Bounds on the addition energy of a 10-site piece of the square lattice in the Hubbard model

The sites, with one orbital each, lie on a square grid:

 1   2
 3   4   5
     6   7   8
         9  10

The 12 nearest-neighbour bonds are 1–2, 3–4–5, 6–7–8, 9–10, 1–3, 2–4, 4–6, 5–7, 7–9 and 8–10. The Hamiltonian is H = −t Σ hᵢⱼ + U Σ nᵢ↑nᵢ↓, where hᵢⱼ = Σσ (c†ᵢσ cⱼσ + h.c.) hops along a bond. Here t = 1 and U = 4, so energies are in units of t.

E(N) is the lowest energy of this finite lattice model with N electrons and any spin. We bound Δ = E(9) + E(7) − 2E(8).

Bounds are rounded outwards (lower ones down, upper ones up). Differences and percentages come from the printed numbers.

The one-electron levels are ±2.6131, ±2, ±1.0824 and 0 (four times), so eight free electrons leave an open shell, with two in the four orbitals at 0.

energy | N = 7 | N = 8 | N = 9 | second difference
free electrons | −11.3910 | −11.3910 | −11.3910 | 0.0000
least interaction energy | 0 | 0 | 0 | 0
best determinant found (upper bounds) | −7.256 | −6.628 | −5.966 | 0.034
Lanczos vector (upper bounds) | −8.354 | −7.604 | −6.815 | 0.039

The Lanczos vectors have spins 1/2, 0 and 1/2. To prove Δ > 0, lower bounds on E(7) and E(9) must add up to more than 2×(−7.604) = −15.208. For each N we minimize ⟨H⟩ over moments for which ⟨A†B⟩ is a positive semidefinite matrix and ⟨A†(Σnᵢ − N)⟩ = 0, averaging over the 16 permutations of the sites that preserve H, and verify the dual solution in interval arithmetic. For N = 7 and 9 every multiplet has a member with total Sᶻ = ½, so that is fixed too. Rung 0 draws A and B from 1, cᵢσ, nᵢ, nᵢ↑nᵢ↓, cᵢ↑cᵢ↓ and the spins Sᵢ, and each later rung adds a family, all together with adjoints, spin-rotated images and i ↔ j.

rung | added | most moments | seconds | E(7) ≥ | E(8) ≥ | E(9) ≥ | Δ ≥ | Δ ≤
0 | – | 179 | 0.2 | −11.392 | −11.392 | −11.392 | −7.576 | 7.615
1 | nᵢ↓cᵢ↑ on the 10 sites | 253 | 0.3 | −9.394 | −9.259 | −8.394 | −2.580 | 3.349
2 | Sᶻᵢcⱼ↑ + S⁻ᵢcⱼ↓ on the 12 bonds | 501 | 1 | −8.944 | −8.495 | −7.631 | −1.367 | 1.821
3 | Sᶻᵢcₖ↑ + S⁻ᵢcₖ↓ on the 14 pairs i, k two bonds apart | 921 | 3.2 | −8.668 | −8.030 | −7.220 | −0.680 | 0.891
4 | nᵢcⱼ↑ on the 12 bonds | 1380 | 7.6 | −8.639 | −7.993 | −7.181 | −0.612 | 0.817
5 | c†ᵢσ cⱼσ′ and cᵢσ cⱼσ′ on the 12 bonds | 1620 | 10 | −8.634 | −7.990 | −7.180 | −0.606 | 0.811
6 | c†ⱼ↓cᵢ↑cᵢ↓ on the 12 bonds | 2141 | 19 | −8.597 | −7.944 | −7.141 | −0.530 | 0.719

No rung decides the sign of Δ, which the trial states put at 0.039. The last brackets on the three energies are 0.243, 0.340 and 0.326 wide, which makes that on Δ 1.249 wide, or 3203% of the trial states' |Δ|.

Rung 6 gives these bounds when it is told less about the sector.

rung 6 with | E(7) ≥ | E(8) ≥ | E(9) ≥ | Δ ≥ | Δ ≤
no condition on Sᶻ | −8.622 | −7.944 | −7.147 | −0.561 | 0.719
only ⟨Σnᵢ⟩ = N | −8.622 | −7.944 | −7.147 | −0.561 | 0.719

These are some of the last rung's uncertified moments, with the symmetry-averaged trial states' in brackets.

moment | N = 7 | N = 8 | N = 9
⟨n₁⟩ | 0.703 (0.733) | 0.806 (0.838) | 0.912 (0.898)
⟨n₂⟩ | 0.680 (0.750) | 0.809 (0.937) | 0.923 (0.950)
⟨n₄⟩ | 0.707 (0.671) | 0.775 (0.688) | 0.853 (0.782)
⟨n₅⟩ | 0.729 (0.596) | 0.802 (0.599) | 0.890 (0.919)
Σ⟨nᵢ↑nᵢ↓⟩ | 0.377 (0.433) | 0.488 (0.548) | 0.622 (0.678)

Around other electron numbers, rung 6 gives:

N | E(N) ≥ | E(N) ≤ | Δ ≥ | trial Δ | Δ ≤
4 | −8.157 | −8.136 | – | – | –
5 | −8.770 | −8.741 | 0.194 | 0.248 | 0.306
6 | −9.131 | −9.098 | 0.829 | 1.101 | 1.167
7 | −8.597 | −8.354 | −0.367 | 0.006 | 0.492
8 | −7.944 | −7.604 | −0.530 | 0.039 | 0.719
9 | −7.141 | −6.815 | −0.271 | 0.231 | 0.883
10 | −5.957 | −5.795 | 1.308 | 1.960 | 2.284
11 | −3.141 | −2.815 | −0.271 | 0.231 | 0.883
12 | 0.056 | 0.396 | – | – | –